Counting the levels of BeLi⁶⁺ under −1.28 at R = 5

An electron in ℝ³ has H = −½Δ − 4/r_A − 3/r_B in atomic units, with A and B fixed 5 apart. How many states, not counting spin, lie below E = −1.28?

Intervals for energies are rounded outwards (lower ends down, upper ends up).

The united atom, of charge 7, has n < 35/8 there, or 1 + 4 + 9 + 16 = 30 states. The classical phase space holds 19.0. None of this is a proof.

With ξ = (r_A+r_B)/5, η = (r_B−r_A)/5 and axial angular momentum ±m, 2r_Ar_B(H + 1.28) splits into
X = −∂(ξ²−1)∂ + m²/(ξ²−1) + 16(ξ²−1) − 35ξ and Y = −∂(1−η²)∂ + m²/(1−η²) + 16(1−η²) − 5η.
Its positive prefactor keeps the number of negative directions, so each pair of eigenvalues with αᵢ + βⱼ < 0 is one level under −1.28, whose united-atom name has l = j+m and n = i+l+1. On Laguerre and Legendre series X and Y are diagonal plus squares. Dropping all squares gives αᵢ ≥ 8(2i+m+1) − m²/4 − 49.765625 and βⱼ ≥ l(l+1) − 5. Keeping the squares among the first N and L coefficients raises these floors, and setting the other coefficients to zero gives ceilings. That brackets the number of levels at each m:
N | L | m=0 | m=1 | m=2 | m≥3 | states | time
0 | 0 | 0–17 | 0–11 | 0–6 | 0–2 | 0–55 | 1 ms
2 | 3 | 6–14 | 4–7 | 1–3 | 0 | 16–34 | 7 ms
3 | 5 | 8–11 | 4–5 | 1 | 0 | 18–23 | 9 ms
4 | 7 | 9 | 4 | 1 | 0 | 19 | 10 ms

Here are the eigenvalues, each certified to a unit in its last place, and the last β with which each α has a negative sum. All of them grow with m, so the first empty m ends the list.
m = 0: α = −31.4, −19.6, −3.3, 16.2, …; β = 2.6, 11.1, 15.1, 20.9, 28.5, 38.3, …. −31.4 pairs up to 28.5 (1sσ to 5gσ); −19.6 pairs up to 15.1 (2sσ to 4dσ); −3.3 pairs up to 2.6 (3sσ).
m = 1: α = −26.9, −12.4, 5.6, …; β = 10.1, 16.6, 21.2, 28.8, …. −26.9 pairs up to 21.2 (2pπ to 4fπ); −12.4 pairs up to 10.1 (3pπ).
m = 2: α = −22.0, −5.4, …; β = 17.6, 22.9, …. −22.0 pairs up to 17.6 (3dδ).
m = 3: α = −16.8, …; β = 25.2, …. No sum is negative.
That makes exactly 9 + 2×(4 + 1) = 19 states.

Compared with the united atom, 5gσ has sunk below −1.28 while 4sσ, 4pσ, 4pπ, 4dπ, 4dδ, 4fδ and 4fφ have risen above −1.28. The last level in is 3sσ, in [−1.307, −1.306], and the first out is 4fδ, in [−1.244, −1.243]. Phase space was right to the digits shown.

At R = 2.5, X's last terms become 4(ξ²−1) − 17.5ξ, and Y's 4(1−η²) − 2.5η.
m = 0: α = −19.6, −13.6, −5.1, 6.2, …; β = 1.1, 4.5, 8.1, 14.1, 22.0, …. −19.6 pairs up to 14.1 (1sσ to 4fσ); −13.6 pairs up to 8.1 (2sσ to 4dσ); −5.1 pairs up to 4.5 (3sσ, 4pσ).
m = 1: α = −18.7, −10.5, −0.3, …; β = 4.7, 8.4, 14.2, 22.1, …. −18.7 pairs up to 14.2 (2pπ to 4fπ); −10.5 pairs up to 8.4 (3pπ, 4dπ).
m = 2: α = −17.3, −7.4, …; β = 9.2, 14.7, 22.4, …. −17.3 pairs up to 14.7 (3dδ, 4fδ).
m = 3: α = −15.49, −4.14, …; β = 15.44, 22.88, …. −15.49 pairs up to 15.44 (4fφ).
m = 4: α = −13.5, …; β = 23.6, …. No sum is negative.
That makes exactly 9 + 2×(5 + 2 + 1) = 25 states. From R = 5, the list gains 4fφ, 4fδ, 4dπ and 4pσ but loses 5gσ.

At R = 10, X's last terms become 64(ξ²−1) − 70ξ, and Y's 64(1−η²) − 10η.
m = 0: α = −57.79, −30.42, 1.36, …; β = 5.62, 24.27, 34.57, 49.89, 57.63, 67.63, …. −57.79 pairs up to 57.63 (1sσ to 5gσ); −30.42 pairs up to 24.27 (2sσ, 3pσ).
m = 1: α = −45.3, −15.5, …; β = 21.2, 38.4, 47.6, …. −45.3 pairs up to 38.4 (2pπ, 3dπ).
m = 2: α = −32.6, …; β = 36.8, …. No sum is negative.
That makes exactly 7 + 2×(2) = 11 states. From R = 5, the list loses 3dδ, 3pπ, 3sσ, 4fπ and 4dσ.